The first electron miniband of a nonpolar GaN/AlGaN superlattice with five layers in 6.5 nm

At zero in-plane momentum, an electron's envelope u(z) has H = −(d/dz) p (d/dz) + V, with p = (38.1/m) meV nm² for a relative mass m. These model layers repeat without end:

layer | material | d (nm) | V (meV) | m
1 | Al0.5Ga0.5N | 0.5 | 850 | 0.26
2 | GaN | 2.5 | 0 | 0.2
3 | Al0.5Ga0.5N | 0.5 | 850 | 0.26
4 | GaN | 2 | 0 | 0.2
5 | Al0.1Ga0.9N | 1 | 160 | 0.21

Enclose miniband 1 for all Bloch vectors, in meV.

All bounds are rounded outwards (lower ones down, upper ones up). Widths, gaps and percentages come from the printed bounds.

A free (Neumann) cut lets u jump, so it can only lower the levels. A hard (Dirichlet) one forces u = 0, and can only raise them. Neither leaves any dependence on the Bloch vector. Cutting all five interfaces leaves boxes with levels V + p(jπ/d)², from j = 0 if free and j = 1 if hard. Here p ≈ 146.538, 190.50, 146.538, 190.50, 181.43 and pπ²/d² ≈ 5785.1, 300.83, 5785.1, 470.04, 1790.6. Rounded outwards, the free levels start 0, 0 and the hard ones 301, 471.

Cutting through the middles of layers 1 and 3 leaves two wells.

between layers | lowest free levels ≥ | lowest hard levels ≤
1 and 3 | 97.7, 438.1 | 198.5
3 and 1 | 110.8 | 176.5, 655.2

Sorted, these put miniband 1 in [97.7, 176.5] and miniband 2 above 110.8, which doesn't separate them.

Each level is certified by a count. A layer's solution with end values u and w gives ⟨H − E⟩ = a(u² + w²) − 2buw, where q = √(|E − V|/p), a = pq cot qd and b = pq/sin qd (hyperbolic if E < V). Adding these forms gives an exact Schur complement, a cyclic matrix in which neighbouring interfaces couple by −b (the last by +b if u is antiperiodic). So the levels below E number Σ ⌊qd/π⌋, over layers with E > V, plus that matrix's negative pivots (Wittrick–Williams).

By Floquet theory the bottom of miniband 1 is the first periodic level. At E = 105.8, with p and q unrounded in the later columns:

layer | E − V | q | qd | a | b
1 | −744.2 | 2.2536 | 1.127 | 407.74 | 239.16
2 | 105.8 | 0.7452 | 1.863 | −42.72 | 148.26
3 | −744.2 | 2.2536 | 1.127 | 407.74 | 239.16
4 | 105.8 | 0.7452 | 1.490 | 11.43 | 142.43
5 | −54.2 | 0.5466 | 0.547 | 199.15 | 172.70

From the interface before layer 1, the diagonal is 606.89, 365.02, 365.02, 419.17, 210.58 and the corner entry −172.70. These rounded entries have pivots 607, 271, 284, 218, 0.61, of the same signs as the exact ones, so the count is 0 + 0 = 0 and the bottom is above 105.8.

The top of miniband 1 is the first antiperiodic level. At E = 128.5:

layer | E − V | q | qd | a | b
1 | −721.5 | 2.2189 | 1.109 | 404.489 | 240.591
2 | 128.5 | 0.8213 | 2.053 | −81.945 | 176.619
3 | −721.5 | 2.2189 | 1.109 | 404.489 | 240.591
4 | 128.5 | 0.8213 | 1.643 | −11.255 | 156.863
5 | −31.5 | 0.4167 | 0.417 | 191.809 | 176.283

From the interface before layer 1, the diagonal is 596.298, 322.544, 322.544, 393.234, 180.554 and the corner entry 176.283. These rounded entries have pivots 596, 225, 184, 79.0, −0.38, of the same signs as the exact ones, so the count is 0 + 1 = 1 and the top is below 128.5.

Bisecting on the same count gives the levels for each choice of cut:

cut at | bottom ≥ | top ≤ | excess over the last row's width | time
every interface | 0 | 301 | 1234% | –
every barrier | 97.7 | 176.5 | 249% | 0.2 s
middle of layer 1 only | 103.0 | 129.2 | 16% | 84 ms on average
middle of layer 2 only | 104.8 | 137.8 | 46% | –
middle of layer 3 only | 105.8 | 146.6 | 81% | –
middle of layer 4 only | 101.0 | 137.8 | 63% | –
middle of layer 5 only | 86.7 | 131.3 | 98% | –
no cut | 105.89 | 128.46 | – | 58 ms

The free cut in layer 1 loses about 2.9 at the bottom. Adding γu² just after it and subtracting γu² just before it changes nothing in the uncut crystal, but makes the bound 105.16 at γ = 35, 105.89 at γ = 70 and 101.99 at γ = 140 meV nm. These γ are chosen from the uncut crystal's edge state, as about half, once and twice its p(du/dz)/u ≈ 70.2 there.

With no cut, the bottom is also at most 105.90 and the top at least 128.45, so the width lies in [22.55, 22.57]. Miniband 2 starts in [146.53, 146.54], so the gap above lies in [18.07, 18.09].